Free energy of a lattice gas with plaquette interactions

Each site of the infinite square lattice is empty (0) or occupied (1). Every 2×2 block has Boltzmann weight 1 with no particle or four particles; 2 with just a diagonal pair or three particles; and is otherwise forbidden. Bound κ = lim Z^(1/N), where Z sums these weights on a rectangle of N sites with free boundaries. The free energy per site is −kT ln κ.

Bounds are rounded outwards (lower ones down, upper ones up), and the gaps between them come from the printed numbers.

Let λₙ and μₙ be the growth factors of Z per row on an open strip and on a cylinder, with rows of n sites. Building Z column by column instead uses a matrix S that is symmetric, because the weights are mirror symmetric. Rayleigh's principle for S, with half of a strip as trial vector, gives κ^(n−m) ≥ λₙ/λₘ for odd m < n, and tr Sⁿ gives κⁿ ≤ μₙ for even n (Calkin–Wilf).

Each growth factor is the top eigenvalue of a transfer matrix T. Rows equivalent under spatial symmetry form one class. Entry (i, j) sums the weights of all rows of class j that can follow one of class i. Rows that are forbidden, or that nothing can follow, are left out.

Strip of 1, on 0, 1: T = [1 1; 1 1], so λ₁ = 2.
Strip of 2, on 00, 01, 11: T = [1 0 0; 0 2 2; 0 4 1] has the characteristic factor x² − 3x − 6, so λ₂ = (3 + √33)/2 ≈ 4.3723.
Cylinder of 2, joined both ways round, on 00, 01, 11: T = [1 0 0; 0 4 4; 0 8 1] has the characteristic factor x² − 5x − 28, so μ₂ = (5 + √137)/2 ≈ 8.3523.
Strip of 3, on 000, 010, 011, 101, 111: T = [1 0 0 0 0; 0 0 0 4 4; 0 0 4 4 2; 0 4 8 0 4; 0 4 4 4 1] has the characteristic factor x⁴ − 5x³ − 84x² − 16x + 576, so λ₃ ≈ 11.854.
Cylinder of 3, on 000, 011, 111: T = [1 0 0; 0 16 4; 0 12 1] has the characteristic factor x² − 17x − 32, so μ₃ = (17 + √417)/2 ≈ 18.710.
Strip of 4, on 0000, 0101, 0110, 0111, 1011, 1111: T = [1 0 0 0 0 0; 0 8 0 8 8 8; 0 0 0 0 16 4; 0 8 0 4 12 2; 0 8 8 12 8 4; 0 16 4 4 8 1] has the characteristic factor x⁵ − 21x⁴ − 436x³ + 1872x² + 23168x − 55296, so λ₄ ≈ 32.114.
Cylinder of 4, on 0000, 0101, 0111, 1111: T = [1 0 0 0; 0 16 32 16; 0 16 32 4; 0 32 16 1] has the characteristic factor x³ − 49x² − 528x + 9216, so μ₄ ≈ 55.520.
Strip of 5, on 00000, 01010, 01011, 01101, 01110, 01111, 10101, 10111, 11011, 11111: T = [1 0 0 0 0 0 0 0 0 0; 0 0 0 0 0 0 16 32 0 16; 0 0 0 16 0 16 16 24 0 8; 0 0 16 16 0 8 0 16 16 8; 0 0 0 0 0 0 16 16 16 4; 0 0 16 8 0 4 16 12 8 2; 0 16 32 0 16 32 0 0 16 16; 0 16 24 16 8 12 0 16 8 4; 0 0 0 32 16 16 16 16 0 4; 0 16 16 16 4 4 16 8 4 1], so λ₅ ≈ 87.018.
Strip of 6, on 000000, 010101, 010110, 010111, 011011, 011101, 011110, 011111, 101011, 101101, 101111, 110111, 111111: T = [1 0 0 0 0 0 0 0 0 0 0 0 0; 0 32 0 32 0 32 0 32 32 0 32 32 32; 0 0 0 0 0 0 0 0 32 32 48 32 16; 0 32 0 32 0 16 0 16 16 32 40 16 8; 0 0 0 0 32 32 0 16 32 32 32 16 8; 0 32 0 16 32 16 0 8 32 0 16 48 8; 0 0 0 0 0 0 0 0 64 16 16 32 4; 0 32 0 16 16 8 0 4 48 16 12 16 2; 0 32 32 16 32 32 32 48 32 0 32 16 16; 0 0 64 64 64 0 16 32 0 0 0 64 16; 0 32 48 40 32 16 8 12 32 0 16 24 4; 0 32 32 16 16 48 16 16 16 32 24 8 4; 0 64 32 16 16 16 4 4 32 16 8 8 1], so λ₆ ≈ 235.78.
Cylinder of 6, on 000000, 010101, 010111, 011011, 011111, 111111: T = [1 0 0 0 0 0; 0 64 192 0 192 64; 0 64 128 64 144 16; 0 0 128 128 128 16; 0 64 144 64 64 4; 0 128 96 48 24 1] has the characteristic factor x⁵ − 385x⁴ − 18656x³ + 4974848x² + 112869376x − 3651141632, so μ₆ ≈ 398.87.
Cylinder of 8, on 00000000, 01010101, 01010111, 01011011, 01011111, 01101111, 01110111, 01111111, 11111111: T = [1 0 0 0 0 0 0 0 0; 0 256 1024 0 1024 0 512 1024 256; 0 256 768 256 576 512 256 640 64; 0 0 256 768 512 768 256 576 64; 0 256 576 512 576 384 128 272 16; 0 0 512 768 384 448 256 256 16; 0 256 512 512 256 512 384 256 16; 0 256 640 576 272 256 128 96 4; 0 512 512 512 128 128 64 32 1], so μ₈ ≈ 2912.4.

Each eigenvalue lies between a Rayleigh quotient and the largest ratio (Tv)ᵢ/vᵢ of a positive vector (Collatz–Wielandt), and what follows uses those enclosures unrounded, or the exact values. The table skips some odd n, takes the best m, and gives the least gap so far in ln κ over the estimated entropy, Δ ≈ 0.36 per site.
n | m | κ ≥ | κ ≤ | gap/Δ | time
2 | 1 | 2.1861 | 2.8901 | 78% | <0.01 s
3 | 1 | 2.4345 | – | 48% | <0.01 s
4 | 3 | 2.7090 | 2.7297 | 2.1% | <0.01 s
5 | 3 | 2.7093 | – | 2.1% | <0.01 s
6 | 5 | 2.7095 | 2.7132 | 0.38% | <0.01 s
8 | 7 | 2.70957 | 2.71039 | 0.084% | <0.01 s
10 | 9 | 2.70957 | 2.70979 | 0.023% | <0.01 s
12 | 11 | 2.709573 | 2.709633 | 0.0062% | 0.02 s
14 | 13 | 2.709573 | 2.709591 | 0.0018% | 0.08 s
16 | 15 | 2.7095732 | 2.7095786 | 0.00055% | 0.5 s

Parity matters here: λ₃/λ₂ = 2.7112 exceeds κ and μ₃^(1/3) = 2.655 is below κ. The trial vector may also weight the states 0, 1 along each side of the strip: (1, 2) lifts √(λ₃/λ₁) from 2.4345 to 2.5806, and (6, 5) lifts √(λ₅/λ₃) from 2.709379 to 2.709556.

Altogether 0.9967911 ≤ ln κ ≤ 0.9967932. With all weights raised to the powers 1 ∓ 0.005, μ₁₆ gives κ ≤ 2.7009724 and κ ≤ 2.7182162. As ln κ is convex in that power, chords to κ ≥ 2.7095732 bound its slope, the mean log weight per site: 0.6358 ≤ ⟨ln w⟩ ≤ 0.6370. So the entropy has 0.3597 ≤ ln κ − ⟨ln w⟩ ≤ 0.3610.